Casimir inequalities for a spin-1 Heisenberg strip with two sites, one pentagon and one hexagon per cell

Each cell n ∈ ℤ has spins aₙ and bₙ of length 1 (ħ = 1), and

H = Σₙ [aₙ·aₙ₊₁ + 2 (aₙ·bₙ₊₁ + bₙ·aₙ₊₂)].

Bound the ground-state energy per cell, e, in exact rationals by adding angular momenta.

Bounds and percentage ranges are rounded outwards (lower ends down, upper ends up), but a fraction's decimal after ≈ is rounded to the nearest. The gap and percentages come from the printed bounds.

Averaged over n, let x = ⟨aₙ·aₙ₊₁⟩ and y = ⟨aₙ·bₙ₊₁ + bₙ·aₙ₊₂⟩/2, so that e = x + 4y. A block here is two groups of spins, with one coupling inside each and one between them. The pairs in a group of total length A add up to [A(A + 1) − Σs(s + 1)]/2, and groups of lengths A ≥ B have a scalar product in [−B(A + 1), AB]. A block's lowest level, averaged over its images under the lattice's symmetries, is a linear inequality on the means, and a linear program combines these.

Single bonds give x ≥ −2 and y ≥ −2, so e ≥ −2 − 8 = −10.

Blocks of three spins:
- a₁·(a₂ + b₂) ≥ −1×(2 + 1), so x + y ≥ −3 (the last optimum had −4).
- b₂·(a₁ + a₄) ≥ −1×(2 + 1), so y ≥ −3/2 (was −2).
Then e = (x + y) + 3y ≥ −3 − 9/2 = −15/2 = −7.5. An optimal point is x = −3/2, y = −3/2.

Blocks of four spins:
- a₃·(b₁ + a₂ + b₄) ≥ −1×(3 + 1), so x + 2y ≥ −4 (was −9/2).
Then e = (x + 2y) + 2y ≥ −4 − 3 = −7. An optimal point is x = −1, y = −3/2. Such blocks of five or six gain nothing in x and y alone.

Bring in the uncoupled p = ⟨aₙ·bₙ + bₙ·aₙ₊₁⟩/2, q = ⟨aₙ·bₙ₊₂ + bₙ·aₙ₊₃⟩/2 and r = ⟨bₙ·bₙ₊₃⟩, which must cancel in the end:
- With b₁ + a₂ + b₄ of length 0, 1, 2 or 3, 3 a₃·(b₁ + a₂ + b₄) + b₁·a₂ + b₁·b₄ + a₂·b₄ is at least 0 − 3 = −3, −6 − 2 = −8, −9 + 0 = −9 or −12 + 3 = −9, so 3x + 6y + p + q + r ≥ −9.
- With a₁ + a₂ of length 0, 1 or 2, −2 b₁·(a₁ + a₂) + a₁·a₂ is at least 0 − 2 = −2, −2 − 1 = −3 or −4 + 1 = −3, so x − 4p ≥ −3.
- With b₁ + a₂ of length 0, 1 or 2, −2 b₄·(b₁ + a₂) + b₁·a₂ is at least 0 − 2 = −2, −2 − 1 = −3 or −4 + 1 = −3, so p − 2q − 2r ≥ −3.
Then e = (8/27)(3x + 6y + p + q + r) + (1/9)(x − 4p) + (20/9)y + (4/27)(p − 2q − 2r) ≥ −8/3 − 1/3 − 10/3 − 4/9 = −61/9 ≈ −6.7778. An optimal point is x = −7/9, y = −3/2, p = 5/9, q = 7/9, r = 1.

Bring in the uncoupled t = ⟨aₙ·aₙ₊₂⟩, which must cancel in the end:
- With b₁ + a₂ + a₄ + b₄ of length 0, 1, 2, 3 or 4, 4 a₃·(b₁ + a₂ + a₄ + b₄) + b₁·a₂ + b₁·a₄ + b₁·b₄ + a₂·a₄ + a₂·b₄ + a₄·b₄ is at least −4, −11, −13, −14 or −14, so 8x + 8y + 2p + 2q + r + t ≥ −14.
- With b₁ + a₃ of length 0, 1 or 2, −a₁·(b₁ + a₃) + b₁·a₃ is at least 0 − 2 = −2, −1 − 1 = −2 or −2 + 1 = −1, so y − p − t ≥ −2.
- With b₁ + b₄ of length 0, 1 or 2, 2 a₃·(b₁ + b₄) + b₁·b₄ is at least 0 − 2 = −2, −4 − 1 = −5 or −6 + 1 = −5, so 4y + r ≥ −5.
Then e = (2/17)(8x + 8y + 2p + 2q + r + t) + (1/17)(x − 4p) + (42/17)y + (2/17)(y − p − t) + (2/17)(4y + r) + (2/17)(p − 2q − 2r) ≥ −28/17 − 3/17 − 63/17 − 4/17 − 10/17 − 6/17 = −114/17 ≈ −6.7059. An optimal point is x = −12/17, y = −3/2, p = 39/68, q = 107/136, r = 1, t = −5/68.

All two-group blocks of up to six among seven consecutive spins (ordered a₁, b₁, a₂, …), with 9 unknowns, give e ≥ −147/22 ≈ −6.6818 from 7 inequalities, a separate certificate that is not printed. The uncoupled p, q, r and t were picked with hindsight, by trying subsets of the means in this program's certificate.

From above, take products of blocks in which two groups at full length are coupled to their least total spin. The projection theorem gives the moments, and a bond between blocks has their product. Periods of 1, 2, 3 and 4 cells were searched.
- Single spins, repeated every three cells: point a₁, b₁, b₃ up and a₂, b₂, a₃ down. Then x = (−2×1 + 1)/3 = −1/3 and y = −1, so e ≤ −13/3 ≈ −4.3333.
- Pairs: nothing lower was found.
- Up to five spins, repeated every two cells: couple a₁ + a₄ (spin 2) with b₂ + b₅ (spin 2) to a singlet, so that, for example, ⟨a₁·b₂⟩ = −3/2. Then x = 0 and y = (−3×3/2 + 0)/4 = −9/8, so e ≤ −9/2 = −4.5.

Numerically, locally translation-invariant density matrices on 7 spins certify e ≥ −6.372 (0.7 s for the best cluster tried), and a matrix-product state of bond dimension 32 certifies e ≤ −5.858 (1 s). The gap between the rational bounds −147/22 (from all two-group blocks) and −9/2 is 2.18, about 37% of |e| ≈ 5.858. By the numerical bounds, the rational lower bound's own error is 14 to 38% of that gap.

The matrix-product state has x = −0.4857, y = −1.3433, p = 0.3754, q = 0.3978, r = 0.7966 and t = −0.3099 (uncertified). Its excess over −114/17, which includes its own error, is the sum of each inequality's slack times its multiplier:

inequality | slack | multiplier | product
8x + 8y + 2p + 2q + r + t ≥ −14 | 1.4011 | 2/17 | 0.1648
x − 4p ≥ −3 | 1.0127 | 1/17 | 0.0596
y ≥ −3/2 | 0.1567 | 42/17 | 0.3871
y − p − t ≥ −2 | 0.5912 | 2/17 | 0.0696
4y + r ≥ −5 | 0.4234 | 2/17 | 0.0498
p − 2q − 2r ≥ −3 | 0.9866 | 2/17 | 0.1161

These products, from the rounded means, add up to 0.8470.

With coupling J on the y bonds, e = x + 2Jy. Keep to coupled pairs. Other blocks then matter too:
- a₂·(a₁ + a₃) ≥ −1×(2 + 1), so x ≥ −3/2.
- a₂·(a₁ + a₃ + b₃) ≥ −1×(3 + 1), so 2x + y ≥ −4.
- a₃·(b₁ + a₂ + a₄ + b₄) ≥ −1×(4 + 1), so x + y ≥ −5/2.

J | optimal x, y | e ≥
0 to 1/2 | −3/2, −1 | −3/2 − 2J
1/2 to 4 | −1, −3/2 | −1 − 3J